From D towards DQG, one inequality at a time: H₂NBH⁻ with its H1–B–N–H2 dihedral at 125°, (6e, 6o)

The model geometry is planar Cs, with these bond lengths in Å: B–N 1.45; B–H1 1.28; N–H2 1.01; N–H3 1.02. Angles: H2–N–B 121°, H3–N–B 128°, H1–B–N 102°. Dihedral: H2–N–B–H1 180°. From there the two halves turn rigidly about B–N, until the dihedral H1–B–N–H2 is 125°. H is the Coulomb Hamiltonian of 6 electrons in the 6 natural orbitals of a singlet CASSCF/cc-pVDZ solution, with 5 inner orbitals kept full. This finite model is defined by its integrals in double precision, and its lower bounds say nothing about the continuum.

Orbitals (main atomic weights):
1: σ(B–N); N 2p 38%, N 2s 27%, B 2p 27%
2: σ(N–H2); N 2p 67%, H2 1s 23%
3: mixed; N 2p 74%, H2 1s 15%
4: σ*(N–H2); H2 1s 32%, N 2p 17%, non-valence 31%
5: σ*(N–H2); H2 1s 23%, B 2p 21%, N 2p 20%, non-valence 33%
6: σ*(B–N); B 2p 37%, N 2p 18%, B 2s 18%, non-valence 15%

The determinant Φ with occupations |222000⟩ lies at −80.7432 hartree. E is H's lowest singlet eigenvalue, in millihartree (mEh) from there, and −E will be called the correlation energy. Starting from the D lower bound, how much does each short violated inequality of type Q or G buy?

Energy bounds are rounded outwards (lower ones down, upper ones up). The gaps and percentages that follow come from the printed numbers.

⟨H⟩ is linear in the one- and two-electron density matrices (the moments), so its minimum under conditions that every state obeys is a lower bound, here certified in interval arithmetic. The minimizing moments are called the optimum. With annihilators a, occupations n = a†a and their total N, ⟨B†B⟩ ≥ 0 for any linear combination B of monomials aa (D), a†a† (Q) or a†a (G). The moments are spin-invariant, and obey the sum rules ⟨X(N − 6)⟩ = ⟨XS_z⟩ = 0 for X = 1 or a†a.

Full CI (175 singlet functions) gives a state Ψ with the leading weights |222000⟩ 0.971, |211110⟩ 0.0062, |220200⟩ 0.0050, |202020⟩ 0.0038, |112011⟩ 0.0037, |022002⟩ 0.0032 and occupations 1.984, 1.979, 1.978, 0.023, 0.021, 0.016. Ψ proves E ≤ −70.94 and is numerically exact, so a lower bound's gap to that is its own slack. D gives E ≥ −1896.0, a gap of 2573% of the correlation energy, and DQG gives E ≥ −73.88 (4.1%, in 0.2 s). Each step below finds a few monomials that expose a violation in the last optimum, imposes the condition on all their combinations (a small block of its matrix), and minimizes again. Progress is given as a share of the way from D to DQG. Moments are uncertified, and those of the D optimum include the occupations 2.819, 1.942, 1.028, 0.063, 0.054, 0.095.

Step 1. The optimum violates G on orbitals 1 [σ(B–N)] and 2 [σ(N–H2)]. For B = a†₁↑a₂↓, B†B = (1−n₁↑)n₂↓ = n₂↓ − n₁↑n₂↓ has the mean 0.006 in Ψ, but −1.064 in that optimum. Then E ≥ −1691.2, up by 204.8, and 11% of the way.

Step 2. The optimum violates G on orbitals 1 [σ(B–N)] and 2 [σ(N–H2)]. Take B₁ = a†₂↑a₁↓ and B₂ = a†₁↑a₂↓.
rounded mean of | Ψ | after step 1
B₁†B₁ = n₁↓(1−n₂↑) = n₁↓ − n₁↓n₂↑ | 0.009 | 0.047
B₂†B₂ = (1−n₁↑)n₂↓ = n₂↓ − n₁↑n₂↓ | 0.006 | 0.000
B₁†B₂ = a†₁↓a₂↑a†₁↑a₂↓ = −a†₁↑a†₁↓a₂↓a₂↑ | −0.001 | 1.454
In the last column B₂ has a mean square of about zero, which by Cauchy–Schwarz leaves no room for such a cross term. For B = B₁ − B₂, ⟨B†B⟩ = 0.047 + 0.000 − 2×1.454 = −2.861, against 0.017 in Ψ. Then E ≥ −1456.6, up by 234.6, and 24% of the way.

Step 3. The optimum violates G on orbitals 1 [σ(B–N)] and 3 [mixed]. For B = a†₁↑a₃↓, B†B = (1−n₁↑)n₃↓ = n₃↓ − n₁↑n₃↓ has the mean 0.006 in Ψ, but −0.979 in that optimum. Then E ≥ −1279.7, up by 176.9, and 34% of the way.

Step 4. The optimum violates G on orbitals 1 [σ(B–N)], 2 [σ(N–H2)] and 3 [mixed]. Take B₁ = a†₃↑a₁↓ and B₂ = a†₂↑a₁↓.
rounded mean of | Ψ | after step 3
B₁†B₁ = n₁↓(1−n₃↑) = n₁↓ − n₁↓n₃↑ | 0.010 | 0.299
B₂†B₂ = n₁↓(1−n₂↑) = n₁↓ − n₁↓n₂↑ | 0.009 | 0.000
B₁†B₂ = −n₁↓a†₂↑a₃↑ | −0.001 | 0.794
In the last column B₂ has a mean square of about zero, which by Cauchy–Schwarz leaves no room for such a cross term. For B = B₁ − B₂, ⟨B†B⟩ = 0.299 + 0.000 − 2×0.794 = −1.289, against 0.021 in Ψ. Then E ≥ −1177.7, up by 102.0, and 39% of the way.

Step 5. The optimum violates G on orbital 1 [σ(B–N)]. For B = a†₁↑a₁↓, B†B = (1−n₁↑)n₁↓ = n₁↓ − n₁↑n₁↓ has the mean 0.004 in Ψ, but −0.769 in that optimum. Then E ≥ −1030.1, up by 147.6, and 48% of the way.

Step 6. The optimum violates G on orbitals 2 [σ(N–H2)] and 3 [mixed]. Take B₁ = a†₃↓a₂↓ and B₂ = a†₂↑a₃↑.
rounded mean of | Ψ | after step 5
B₁†B₁ = n₂↓(1−n₃↓) = n₂↓ − n₂↓n₃↓ | 0.010 | 0.066
B₂†B₂ = (1−n₂↑)n₃↑ = n₃↑ − n₂↑n₃↑ | 0.010 | −0.141
B₁†B₂ = a†₂↓a₃↓a†₂↑a₃↑ = a†₂↑a†₂↓a₃↓a₃↑ | 0.002 | −1.258
The last column's −0.141 for B₂ is already impossible, and the cross term makes it worse. For B = B₁ + B₂, ⟨B†B⟩ = 0.066 − 0.141 − 2×1.258 = −2.591, against 0.024 in Ψ. Then E ≥ −911.4, up by 118.7, and 54% of the way.

Step 7. The optimum violates G on orbitals 1 [σ(B–N)] and 3 [mixed]. Take B₁ = a†₃↓a₁↓ and B₂ = a†₁↑a₃↑.
rounded mean of | Ψ | after step 6
B₁†B₁ = n₁↓(1−n₃↓) = n₁↓ − n₁↓n₃↓ | 0.011 | 0.073
B₂†B₂ = (1−n₁↑)n₃↑ = n₃↑ − n₁↑n₃↑ | 0.007 | −0.061
B₁†B₂ = a†₁↓a₃↓a†₁↑a₃↑ = a†₁↑a†₁↓a₃↓a₃↑ | 0.001 | −0.796
The last column's −0.061 for B₂ is already impossible, and the cross term makes it worse. For B = B₁ + B₂, ⟨B†B⟩ = 0.073 − 0.061 − 2×0.796 = −1.580, against 0.020 in Ψ. Then E ≥ −877.9, up by 33.5, and 56% of the way.

Step 8. The optimum violates G on orbitals 1 [σ(B–N)], 2 [σ(N–H2)] and 3 [mixed]. Take B₁ = a†₃↑a₂↑ and B₂ = a†₁↑a₂↑.
rounded mean of | Ψ | after step 7
B₁†B₁ = n₂↑(1−n₃↑) = n₂↑ − n₂↑n₃↑ | 0.010 | 0.201
B₂†B₂ = (1−n₁↑)n₂↑ = n₂↑ − n₁↑n₂↑ | 0.007 | −0.152
B₁†B₂ = −n₂↑a†₁↑a₃↑ | 0.000 | −0.722
The last column's −0.152 for B₂ is already impossible, and the cross term makes it worse. For B = B₁ + B₂, ⟨B†B⟩ = 0.201 − 0.152 − 2×0.722 = −1.395, against 0.017 in Ψ. Then E ≥ −798.3, up by 79.6, and 60% of the way.

Step 9. The optimum violates G on orbitals 1 [σ(B–N)], 2 [σ(N–H2)] and 3 [mixed]. Take B₁ = a†₂↑a₃↑ and B₂ = a†₁↑a₃↑.
rounded mean of | Ψ | after step 8
B₁†B₁ = (1−n₂↑)n₃↑ = n₃↑ − n₂↑n₃↑ | 0.010 | 0.012
B₂†B₂ = (1−n₁↑)n₃↑ = n₃↑ − n₁↑n₃↑ | 0.007 | 0.004
B₁†B₂ = −n₃↑a†₁↑a₂↑ | 0.000 | 0.787
In the last column the cross term's size exceeds the Cauchy–Schwarz limit √(0.012×0.004) = 0.007. For B = B₁ − B₂, ⟨B†B⟩ = 0.012 + 0.004 − 2×0.787 = −1.558, against 0.017 in Ψ. Then E ≥ −703.0, up by 95.3, and 65% of the way.

Step 10. The optimum violates G on orbitals 1 [σ(B–N)], 2 [σ(N–H2)] and 3 [mixed]. Take B₁ = a†₂↓a₃↓ and B₂ = a†₁↑a₂↑.
rounded mean of | Ψ | after step 9
B₁†B₁ = (1−n₂↓)n₃↓ = n₃↓ − n₂↓n₃↓ | 0.010 | 0.029
B₂†B₂ = (1−n₁↑)n₂↑ = n₂↑ − n₁↑n₂↑ | 0.007 | 0.017
B₁†B₂ = a†₃↓a₂↓a†₁↑a₂↑ = a†₁↑a†₃↓a₂↓a₂↑ | 0.000 | −0.493
In the last column the cross term's size exceeds the Cauchy–Schwarz limit √(0.029×0.017) = 0.022. For B = B₁ + B₂, ⟨B†B⟩ = 0.029 + 0.017 − 2×0.493 = −0.940, against 0.017 in Ψ. Then E ≥ −688.8, up by 14.2, and 66% of the way.

Some later steps, taken in the same way:
step | type | the block's lowest eigenvalue | E ≥ | of the way | gap over −E
15 | Q | −0.31 | −531.9 | 75% | 650%
20 | Q | −0.16 | −494.9 | 77% | 598%
30 | Q | −0.090 | −459.4 | 79% | 548%
40 | G | −0.050 | −412.3 | 81% | 481%

At step 10, withdrawing the block of step 1, 2, 3, 4, 5, 6, 7, 8, 9 or 10 would cost under 0.1, 97.7, under 0.1, 388.2, 45.6, 51.1, 70.9, 145.3, 74.5 or 14.2 mEh. After step 40, the whole matrices still have an eigenvalue of −0.27 in Q and −0.85 in G.